Sturmian bounds for LiH₆⁸⁺ as a capped trigonal antiprism

Nuclei 1–3 (charge 1) are at height z = 0.4, 0.6 from the z axis, at azimuths 0°, 120° and 240°; nuclei 4–6 (charge 1) are at height z = −0.4, 0.6 from the z axis, at azimuths 60°, 180° and 300°; nucleus 7 (charge 3) is at (0,0,1.6). They are held fixed. An electron in ℝ³, at distances r₁, …, r₇ from them, has H = −½Δ − 1/r₁ − … − 1/r₆ − 3/r₇ in atomic units. We enclose its ground energy E.

Bounds are rounded outwards (lower ones down, upper ones up), and the ratios Mv/v up for E's lower bound and down for its upper one. Gaps and percentages of −E come from the printed bounds.

The point group C₃v makes the sites within {1–3} and {4–6} equivalent. The table gives the distances Rᵢⱼ, the potential of the other charges Zⱼ, and ⟨H⟩ (rounded up) in each nucleus's own 1s orbital. Distances, overlaps and matrices are shown rounded, but used unrounded.
site | to 1 | to 2 | to 3 | to 4 | to 5 | to 6 | to 7 | Σ Zⱼ/Rᵢⱼ | 1s energy
1 | 0 | 1.04 | 1.04 | 1 | 1.44 | 1 | 1.34 | 6.85 | −5.86
4 | 1 | 1 | 1.44 | 0 | 1.04 | 1.04 | 2.09 | 6.05 | −5.35
7 | 1.34 | 1.34 | 1.34 | 2.09 | 2.09 | 2.09 | 0 | 3.67 | −8.16
Site 7 gives E ≤ −8.16, and merging all 9 units of charge gives E ≥ −40.5.

In the inner product of −½Δ + k²/2, k/rᵢ = Σₙ Pᵢₙ/n, where Pᵢₙ projects on the n² Sturmians of shell n about site i (hydrogen orbitals, all with exponent k). So H ≥ −k²/2 exactly when K = Σ ZᵢPᵢₙ/n is at most k (Birman–Schwinger). Past shell N, replacing 1/n by 1/(N+1) raises K and gives a lower bound on E, while replacing it by 0 gives an upper bound. As Σₙ Pᵢₙ = 1, either leaves a finite matrix.

For N = 1, K ≤ 4.5 + ½Σ ZᵢPᵢ₁, and that sum's nonzero eigenvalues are those of Mᵢⱼ = S(Rᵢⱼ)Zⱼ, with the overlap S(R) = (1+kR)e^(−kR). For a positive v, the top one lies between the least and greatest (Mv)ᵢ/vᵢ (Collatz–Wielandt). At k = 6.1, S(1) = 0.016, S(1.04) = 0.013, S(1.34) = 0.0026, S(1.44) = 0.0015 and the rest are under 0.0005. Here are M, with its columns summed over equivalent sites, and a v:
M | 1–3 | 4–6 | 7 | v | Mv/v
1 | 1.026 | 0.033 | 0.008 | 1 | 1.067
4 | 0.033 | 1.026 | <0.001 | 1 | 1.060
7 | 0.008 | <0.001 | 3 | 1 | 3.008
So K ≤ 4.5 + 3.008/2 ≤ 6.1, and E ≥ −18.605.
For the upper bound, K ≥ Σ ZᵢPᵢ₁. At k = 3, S(1) = 0.199, S(1.04) = 0.182, S(1.34) = 0.090, S(1.44) = 0.070 and S(2.09) = 0.014. Here are M, with its columns summed over equivalent sites, and a v:
M | 1–3 | 4–6 | 7 | v | Mv/v
1 | 1.364 | 0.469 | 0.269 | 1 | 3.249
4 | 0.469 | 1.364 | 0.041 | 0 | –
7 | 0.269 | 0.041 | 3 | 7 | 3.038
So K reaches 3.038 ≥ 3, and E ≤ −4.5.

More shells, with k tuned, give these bounds in interval arithmetic. Only functions invariant under C₃v are needed, as the ground state is positive.
N | functions | tail 9/(N+1) | lower | upper | gap/(−E) | time
1 | 3 | 9/2 | −18.1 | −4.6 | 161% | 20 ms
2 | 11 | 3 | −12.6 | −5.6 | 83% | 10 ms
3 | 26 | 9/4 | −10.3 | −7.0 | 39% | 10 ms
4 | 51 | 9/5 | −9.28 | −7.73 | 18% | 20 ms
6 | 139 | 9/7 | −8.68 | −8.13 | 6.6% | 40 ms
8 | 294 | 1 | −8.54 | −8.27 | 3.2% | 90 ms
12 | 878 | 9/13 | −8.460 | −8.366 | 1.1% | 0.7 s
16 | 1953 | 9/17 | −8.440 | −8.395 | 0.54% | 4.1 s
From N = 8 to 16 the gap falls like N^−2.6. The upper bound passes site 7's −8.16 by N = 8. An uncertified Ritz calculation in 346 Gaussians gives −8.422.

A cut only misprices the weight beyond it. Here, uncertified, are the N = 16 trial state's weights ⟨Pᵢₙ⟩ in percent, the Gaussians' ⟨1/rᵢ⟩ = −∂E/∂Zᵢ, and the same derivative of the N = 2 lower bound.
site | n=1 | 2 | 3 | 4 | 5 | 6 | 7 | n>7 | ⟨1/rᵢ⟩ | at N=2
1 | 5.6 | 16.5 | 26.3 | 22.7 | 10.1 | 5.4 | 3.4 | 10.0 | 0.933 | 1.66
4 | 1.0 | 4.7 | 11.3 | 16.7 | 18.7 | 15.3 | 8.1 | 24.2 | 0.596 | 1.66
7 | 72.4 | 14.6 | 6.8 | 4.3 | 1.5 | 0.2 | 0.1 | 0.1 | 2.47 | 4.98
So ⟨−½Δ⟩ ≈ −8.422 + 3×0.933 + 3×0.596 + 3×2.47 ≈ 3.6. Cutting only some sites from 12 shells to 2 drops the lower bound from −8.460 to −10.36 for {4–6} (23% of −E), −9.621 for {1–3} (14%) and −8.556 for {7} (1.1%).

Changing the charge of {7}, at N = 12:
charge | E
0.75 | [−6.1245, −6.1213]
1.5 | [−6.6349, −6.6312]
2.25 | [−7.2385, −7.2300]
3 | [−8.460, −8.366]
3.75 | [−10.88, −10.62]
4.5 | [−14.02, −13.55]
E is concave in it, with slope −⟨1/r₇⟩. So the chords from 3 to 2.25 and 3.75 prove 1.5 ≤ ⟨1/r₇⟩ ≤ 3.36.